Contact wells on a network of wires

(a) A network has the vertices A, B, C, wires of lengths AB = 1 and BC = 2, and two infinite leads at A. A continuous ψ on it has the energy ∫ψ′² − Σgᵢψ(i)², with g = (−1/2, 2, 1) at the vertices. Enclose the lowest energy E₀.
(b) As in (a), with g = (−1/2, 2, 3/2).
(c) As in (a), with g = (−1/2, 2, 2).

Bounds are rounded outwards (lower ones down, upper ones up). Gaps and percentages come from the rounded numbers as printed.

(a) At fixed values v on the wells, the least ∫(ψ′² + κ²ψ²) is κv·Mv. A stretch of length L adds coth κL to M's diagonal at both ends and −1/sinh κL between them, and a half-line adds 1. So E₀ ≥ −κ² exactly when κM − diag g ≥ 0, and as no off-diagonal entry is positive it is enough that κ(Mv)ᵢ ≥ gᵢvᵢ for one positive v. Rational e^κ makes M rational.

κ = ln 4 gives (coth, 1/sinh) = (17/15, 8/15) for L = 1 and (257/255, 32/255) for L = 2. With v = (1, 1, 1),
  (13/5) ln 4 ≥ −1/2, as (Mv)₁ = 47/15 − 8/15 = 13/5
  (126/85) ln 4 ≥ 2, as (Mv)₂ = −8/15 + 182/85 − 32/255 = 126/85
  (15/17) ln 4 ≥ 1, as (Mv)₃ = −32/255 + 257/255 = 15/17
so E₀ ≥ −ln²4 > −1.922.

κ = ln(10/3) gives (coth, 1/sinh) = (109/91, 60/91) for L = 1 and (10081/9919, 1800/9919) for L = 2. With v = (1, 2, 2),
  (171/91) ln(10/3) ≥ −1/2, as (Mv)₁ = 291/91 − 120/91 = 171/91
  (33784/9919) ln(10/3) ≥ 4, as (Mv)₂ = −60/91 + 43924/9919 − 3600/9919 = 33784/9919
  (182/109) ln(10/3) ≥ 2, as (Mv)₃ = −3600/9919 + 20162/9919 = 182/109
so E₀ ≥ −ln²(10/3) > −1.450.

κ = ln 3 gives (coth, 1/sinh) = (5/4, 3/4) for L = 1 and (41/40, 9/40) for L = 2. Then v = (1, 3, 4) has Mv = (1, 207/40, 137/40), and κv·Mv = (1 + 621/40 + 137/10) ln 3 < −1/2 + 18 + 16 = Σgv². So E₀ ≤ −ln²3 < −1.206.

So −1.450 ≤ E₀ ≤ −1.206, a gap of 19% of |E₀|. Numerically (uncertified) E₀ ≈ −1.2671. On the same scale the lower bounds −1.922 and −1.450 miss it by 52% and 14%, and the upper by 4.8%.

(b) κ = ln 5 gives (coth, 1/sinh) = (13/12, 5/12) for L = 1 and (313/312, 25/312) for L = 2. With v = (1, 1, 2),
  (8/3) ln 5 ≥ −1/2, as (Mv)₁ = 37/12 − 5/12 = 8/3
  (157/104) ln 5 ≥ 2, as (Mv)₂ = −5/12 + 217/104 − 25/156 = 157/104
  (601/312) ln 5 ≥ 3, as (Mv)₃ = −25/312 + 313/156 = 601/312
so E₀ ≥ −ln²5 > −2.60.

κ = ln(9/2) gives (coth, 1/sinh) = (85/77, 36/77) for L = 1 and (6577/6545, 648/6545) for L = 2. Then v = (0, 1, 5) has Mv = (−36/77, 10562/6545, 32237/6545), and κv·Mv = (10562/6545 + 32237/1309) ln(9/2) < 2 + 75/2 = Σgv². So E₀ ≤ −ln²(9/2) < −2.26.

So −2.60 ≤ E₀ ≤ −2.26, a gap of 15% of |E₀|. Numerically (uncertified) E₀ ≈ −2.288. On the same scale the lower bound misses it by 14%, and the upper by 1.2%.

(c) κ = ln 8 gives (coth, 1/sinh) = (65/63, 16/63) for L = 1 and (4097/4095, 128/4095) for L = 2. With v = (1, 1, 1),
  (25/9) ln 8 ≥ −1/2, as (Mv)₁ = 191/63 − 16/63 = 25/9
  (1022/585) ln 8 ≥ 2, as (Mv)₂ = −16/63 + 2774/1365 − 128/4095 = 1022/585
  (63/65) ln 8 ≥ 2, as (Mv)₃ = −128/4095 + 4097/4095 = 63/65
so E₀ ≥ −ln²8 > −4.33.

κ = ln 7 gives (coth, 1/sinh) = (25/24, 7/24) for L = 1 and (1201/1200, 49/1200) for L = 2. Then v = (0, 0, 1) has Mv = (0, −49/1200, 1201/1200), and κv·Mv = (1201/1200) ln 7 < 2 = Σgv². So E₀ ≤ −ln²7 < −3.78.

So −4.33 ≤ E₀ ≤ −3.78, a gap of 14% of |E₀|. Numerically (uncertified) E₀ ≈ −4.005. On the same scale the lower bound misses it by 8.1%, and the upper by 5.6%.